Anisotropic chiral Rabi model with a Stark term, a Kerr term and a cross-Kerr term: which of two sectors lies lower

A doublet (σz = ±1, σ₊ = σ₋† = |↑⟩⟨↓|) couples to untruncated oscillators a and b. In units of a's quantum,
H = a†a + 2b†b + 0.5σz − 0.5σz a†a + 0.5a†²a² + 0.05a†a b†b + 0.4(aσ₊ + a†σ₋) + 0.2(b†σ₊ + bσ₋).
E₁ is the lowest energy among the states that H connects to |0,0,↓⟩ (no quanta in a, none in b), and E₂ the same for |0,0,↑⟩. Enclose E₂ − E₁.

Bounds are rounded outwards (lower ones down, upper ones up), and pivots are rounded down. Gaps come from the printed numbers.

First sector. aσ₊ annihilates |0,0,↓⟩, and b†σ₊ and a†σ₋ alternately generate |0,0,↓⟩, |0,1,↑⟩, |1,1,↓⟩, |1,2,↑⟩, |2,2,↓⟩, …. In this chain d(n) = ⟨n|H|n⟩ and β(n) = ⟨n−1|H|n⟩², counting sites from 0.
|j,j,↓⟩: d(2j) = j + 2j − 0.5 + 0.5j + 0.5j(j−1) + 0.05j² = 0.55j² + 3j − 0.5, β(2j) = 0.16j.
|j,j+1,↑⟩: d(2j+1) = j + 2(j+1) + 0.5 − 0.5j + 0.5j(j−1) + 0.05j(j+1) = 0.55j² + 2.05j + 2.5, β(2j+1) = 0.04(j+1).
Thus d = −0.5, 2.5, 3.05, 5.1, 7.7, 8.8, 13.45, 13.6, … and β = 0, 0.04, 0.16, 0.08, 0.32, 0.12, 0.48, 0.16, ….

Second sector. bσ₋ annihilates |0,0,↑⟩, and a†σ₋ and b†σ₊ alternately generate |0,0,↑⟩, |1,0,↓⟩, |1,1,↑⟩, |2,1,↓⟩, |2,2,↑⟩, ….
|j,j,↑⟩: d(2j) = j + 2j + 0.5 − 0.5j + 0.5j(j−1) + 0.05j² = 0.55j² + 2j + 0.5, β(2j) = 0.04j.
|j+1,j,↓⟩: d(2j+1) = (j+1) + 2j − 0.5 + 0.5(j+1) + 0.5j(j+1) + 0.05j(j+1) = 0.55j² + 4.05j + 1, β(2j+1) = 0.16(j+1).
Thus d = 0.5, 1, 3.05, 5.6, 6.7, 11.3, 11.45, 18.1, … and β = 0, 0.16, 0.04, 0.32, 0.08, 0.48, 0.12, 0.64, ….

In the first sector, ψ = (20, −1) has Σψ² = 401 and Σdψ² = −200 + 2.5 = −197.5, and the links subtract 2(20√0.04) ≥ 8, so ⟨H⟩ ≤ (−197.5 − 8)/401 ≤ −0.512. For any weight q > 0, a link can lower the energy by at most qψ(n)² + (β/q)ψ(n−1)², by a completed square. So H ≥ diag R, with R(n) = d(n) − q(n) − β(n+1)/q(n+1) and q(0) = 0. In the second sector, q(2j) = 2.5j and q(2j+1) = 2.5(j+1) give
R(2j) = 0.55j² + 2j + 0.5 − 2.5j − 0.064 = 0.55j² − 0.5j + 0.436,
R(2j+1) = 0.55j² + 4.05j + 1 − 2.5(j+1) − 0.016 = 0.55j² + 1.55j − 1.516.
Beyond site 3, R(n) ≥ R(4) = 1.636 ≥ x = 0.273, so there the pivots of H − x, eliminated inwards by p(n) = d(n) − x − β(n+1)/p(n+1), are at least q(n). From q(4) = 5, rounding down:
p(3): 5.327 − 0.08/5 → 5.311
p(2): 2.777 − 0.32/5.311 → 2.716
p(1): 0.727 − 0.04/2.716 → 0.712
p(0): 0.227 − 0.16/0.712 → 0.002
All are positive, so E₂ ≥ 0.273 > −0.512 ≥ E₁.

Conversely, for E₂, ψ = (20, −11, 1) has Σψ² = 522 and Σdψ² = 200 + 121 + 3.05 = 324.05, and the links subtract 2(220√0.16 + 11√0.04) ≥ 180.4, so ⟨H⟩ ≤ (324.05 − 180.4)/522 ≤ 0.276. For E₁, q(2j) = 2.5j and q(2j+1) = 2.5(j+1) give
R(2j) = 0.55j² + 3j − 0.5 − 2.5j − 0.016 = 0.55j² + 0.5j − 0.516,
R(2j+1) = 0.55j² + 2.05j + 2.5 − 2.5(j+1) − 0.064 = 0.55j² − 0.45j − 0.064.
Beyond site 3, R(n) ≥ R(5) = 1.236 ≥ x = −0.515, and from q(4) = 5:
p(3): 5.615 − 0.32/5 → 5.551
p(2): 3.565 − 0.08/5.551 → 3.55
p(1): 3.015 − 0.16/3.55 → 2.969
p(0): 0.015 − 0.04/2.969 → 0.001
Hence 0.785 ≤ E₂ − E₁ ≤ 0.276 + 0.515 = 0.791.

With more digits, and the two gaps' sum relative to the splitting of about 0.788:
last site kept | E₁ | E₂ | both gaps/splitting | decided | time
1 | [−0.51357, −0.51327] | [0.2744, 0.2784] | 0.0055 | yes | 7 ms
2 | [−0.51347540, −0.51347448] | [0.274792, 0.274874] | 1.1e-4 | yes | 8 ms
3 | [−0.5134753050, −0.5134752954] | [0.27479689, 0.27479713] | 3.2e-7 | yes | 6 ms
So 0.78827218 ≤ E₂ − E₁ ≤ 0.78827244 from the last row, against 1 without the coupling. The last row's upper states have ⟨a†a⟩ ≈ 5.75e-5, ⟨b†b⟩ ≈ 0.00458 and ⟨σz⟩ ≈ −0.991, against ⟨a†a⟩ ≈ 0.242, ⟨b†b⟩ ≈ 0.00132 and ⟨σz⟩ ≈ 0.519 (uncertified).

With the couplings scaled by λ:
λ | E₂ − E₁
0.25 | [0.981, 0.982]
0.5 | [0.932, 0.933]
0.75 | [0.865, 0.866]
1 | [0.788, 0.789]
1.25 | [0.705, 0.706]
1.5 | [0.620, 0.621]
2 | [0.447, 0.448]